Adsorption–desorption dynamics of a lattice gas with excluded distances

Each site of an infinite chain is empty (0) or holds a particle (1). There may be no pair of particles at distance 2. A configuration's weight has a factor 1/4 for each particle and 3 for each pair of particles at distance 1. A particle leaves at rate 1, and an empty site fills at the rate new weight/old weight. Bound the generator's gap Δ in equilibrium.

All bounds are rounded outwards (lower ones down, upper ones up). The percentage width comes from the printed bounds, as does the percentage after “at least”, which is rounded down.

Minus the generator is H = Σhᵢ, where hᵢ flips site i (the dot), and is a projector times the sum g of its two rates:
context | 0 → 1 | 1 → 0 | g
00·00 | 1/4 | 1 | 5/4
00·10 01·00 | 3/4 | 1 | 7/4
Elsewhere its value is forced.
The moves connect all fillings of 3 or more sites, so only constants are invariant.

Path coupling gives Δ ≥ κ if a one-site difference between two copies always heals faster, by κ, than it spreads. It spreads to a neighbour at the difference of that neighbour's two flip rates. The worst contexts, one for each net rate:
context | healing rate | spreading rates at offsets −2,−1,1,2 | net
0000·1000 | 7/4 | 1/4, 0, 0, 3/4 | 3/4
0000·0011 | 5/4 | 1/4, 1/2, 0, 0 | 1/2
0001·0010 | 7/4 | 3/4, 0, 0, 3/4 | 1/4
0000·0001 | 5/4 | 1/4, 1/2, 1/2, 0 | 0
0000·0000 | 5/4 | 1/4, 1/2, 1/2, 1/4 | −1/4
So it fails.

On 2 free sites (in parentheses) between fixed ones, the nonzero blocks of H are
00(00,01,10,11)00: [[2,−1,−1,0], [−4,7,0,−3], [−4,0,7,−3], [0,−4,−4,8]]/4, characteristic polynomial x(4x − 7)(8x² − 34x + 27), eigenvalues 0, (17 − √73)/8, 7/4, (17 + √73)/8
00(00,10)01 (and 1 more with this spectrum): [[1,−1], [−4,4]]/4, eigenvalues 0, 5/4
00(00,01)10 (and 3 more with this spectrum): [[3,−3], [−4,4]]/4, eigenvalues 0, 7/4

On 3 free sites, the nonzero blocks of H are
00(000,001,010,011,100,110)00: [[3,−1,−1,0,−1,0], [−4,7,0,−3,0,0], [−4,0,10,−3,0,−3], [0,−4,−4,8,0,0], [−4,0,0,0,7,−3], [0,0,−4,0,−4,8]]/4, characteristic polynomial x(x − 1)(4x − 11)(32x³ − 224x² + 466x − 289), eigenvalues 0, 1, 1.16, 2.06, 11/4, …
00(000,010,100,110)01 (and 1 more with this spectrum): [[2,−1,−1,0], [−4,7,0,−3], [−4,0,7,−3], [0,−4,−4,8]]/4, characteristic polynomial x(4x − 7)(8x² − 34x + 27), eigenvalues 0, (17 − √73)/8, 7/4, (17 + √73)/8
00(000,001,100)10 (and 1 more with this spectrum): [[4,−3,−1], [−4,4,0], [−4,0,4]]/4, eigenvalues 0, 1, 2
00(000,100)11 (and 2 more with this spectrum): [[1,−1], [−4,4]]/4, eigenvalues 0, 5/4
01(000,100)01 (and 3 more with this spectrum): [[3,−3], [−4,4]]/4, eigenvalues 0, 7/4
01(000,001,100)10: [[6,−3,−3], [−4,4,0], [−4,0,4]]/4, eigenvalues 0, 1, 5/2

A short certificate, checked exactly, is M = 0.5{h₁,h₂} + 0.5{h₂,h₃} + {h₁,h₃} + ΣᵢΣ_P aᵢ(P) g(P) Pᵢ ≥ 0, where h = Σg(P) P, with one projector P for each context:
context | g | a₁, a₂, a₃ | g − Σa
00·00 | 5/4 | 0.26, 0.34, 0.25 | 0.4
00·10 | 7/4 | 0.75, −0.15, 0.75 | 0.4
01·00 | 7/4 | 0.76, −0.15, 0.74 | 0.4
The anticommutators have total weight 1 at each distance up to 2, as in H², and farther terms commute and have products ≥ 0. So the translates of M add up to at most H² − 0.4H, and Δ ≥ 0.4.

The transfer matrix on 00, 01, 10, 11 is [[4,1,0,0], [0,0,4,3], [4,0,0,0], [0,0,4,0]]/4. From 16x⁴ − 16x³ − 4x − 3 = 0 its top eigenvalue is 1.254, with left vector (1, 0.1994, 0.2540, 0.1192) and right (1, 1.016, 0.7974, 0.6359). Unrounded, these give P(000) = 0.538, P(001) = 0.137, P(010) = 0.0856, P(011) = 0.0512, P(100) = 0.137, P(110) = 0.0512.

Upper bounds. A test function Σₓe^(ikx)uₓ gives Δ ≤ f/S, its Dirichlet form over its variance, per site. Below, [w] is 1 where the string w occurs and 0 elsewhere. For u = [0] at k = π/2, f sums probability × rate × |change|² over one direction of each move that contributes: (1→0) 0.188 × 1 × 1. S is the Fourier sum of the covariances at all distances, and both come from unrounded values. The best few distinct bounds from each length of string, with k the best multiple of π/2 or π/3 for each u:
u | mean | covariance at distance 0, 1, … | k | S | f | Δ ≤
[0] | 0.812 | 0.153, 0.0159, −0.0353 | π/2 | 0.2419 | 0.1880 | 0.778
[00] | 0.675 | 0.219, 0.0825, −0.0266 | π/3 | 0.383 | 0.359 | 0.938
[01] | 0.137 | 0.118, −0.0187, −0.0187 | π/2 | 0.169 | 0.188 | 1.12
[000] | 0.538 | 0.249, 0.139, 0.0525 | π/3 | 0.399 | 0.445 | 1.12
[001] | 0.137 | 0.118, −0.0187, −0.0187 | π/2 | 0.169 | 0.188 | 1.12
[0001] | 0.109 | 0.0972, −0.0119, −0.0119, −0.0119 | π/3 | 0.125 | 0.175 | 1.40
Optimizing u on 3, 4, 5, 7, 9 sites (2, 3, 6, 15, 40 parameters, 0.09 s) gives Δ ≤ 0.747, 0.741, 0.7311, 0.7308, 0.7308 at k = 11π/24.

Lower bounds. Let εₘ be the least nonzero level of m consecutive terms with the worst fixed boundary. Terms more than 2 apart commute, so their products are ≥ 0, and ‖h‖ ≤ 7/4. Squaring the block and adding its translates, as Knabe did, then gives Δ ≥ (mεₘ − 2² × 7/4)/(m − 2). Gosset and Mozgunov's weights j(m + 1 − j) on the terms give (275/252)(ε₉ − 861/1100) at m = 9. More flexibly, a semidefinite program makes Σᵢⱼhᵢhⱼ/(m − |i − j|) − γΣhᵢ/m + Y⊗1 − 1⊗Y ≥ 0 on the block, where Y acts on the excited states of m − 1 terms, within each class of strings that they connect. Over all translates Y cancels and only distant products are missing, so H² ≥ γH and Δ ≥ γ.
m | largest matrix | εₘ ≥ | that boundary | Knabe | Gosset–Mozgunov | unknowns in Y | γ | seconds
3 | 6 | 1 | 00…00 | none | none | 12 | 0.471 | 0.06
4 | 9 | 0.8732 | 00…00 | none | none | 43 | 0.566 | 0.09
5 | 15 | 0.8732 | 00…01 | none | none | 130 | 0.699 | 0.1
6 | 25 | 0.8206 | 00…00 | none | none | 371 | 0.7211 | 0.2
7 | 40 | 0.8206 | 00…01 | none | none | 1020 | 0.7280 | 1
8 | 64 | 0.7969 | 00…00 | none | none | 2754 | 0.7295 | 5
9 | 104 | 0.7899 | 00…00 | 0.0155 | 0.00782 | 7344 | 0.7296 | 76

What mattered at m = 7. Each version of that inequality is limited by a worst block state (uncertified), whose products at distance 0, 1, … add up to about the best γ, in units of its energy. With Y = 0 it has 9, 13, 16, 24, 16, 13, 9% of its energy on successive terms (averaged over degenerate states), whereas Y forces equal shares.
version | % of its energy in the leading contexts | products by distance | γ
Y = 0 | 00·00: 54, 00·10: 23, 01·00: 23 | 1.478, −0.117, −0.792, 0.009, 0.018, 0.0003, ≈0 | 0.595
no products beyond distance 2 | 00·00: 52, 00·10: 24, 01·00: 24 | 1.493, −0.079, −0.804 | 0.610
full | 00·00: 51.0, 00·10: 24.5, 01·00: 24.5 | 1.495, −0.082, −0.723, 0.016, 0.022, 0.0004, 0.0001 | 0.7280

So 0.7296 ≤ Δ ≤ 0.7308, a width of 0.16% of the upper bound. The level ε₉ exceeds Δ by at least 8.0%.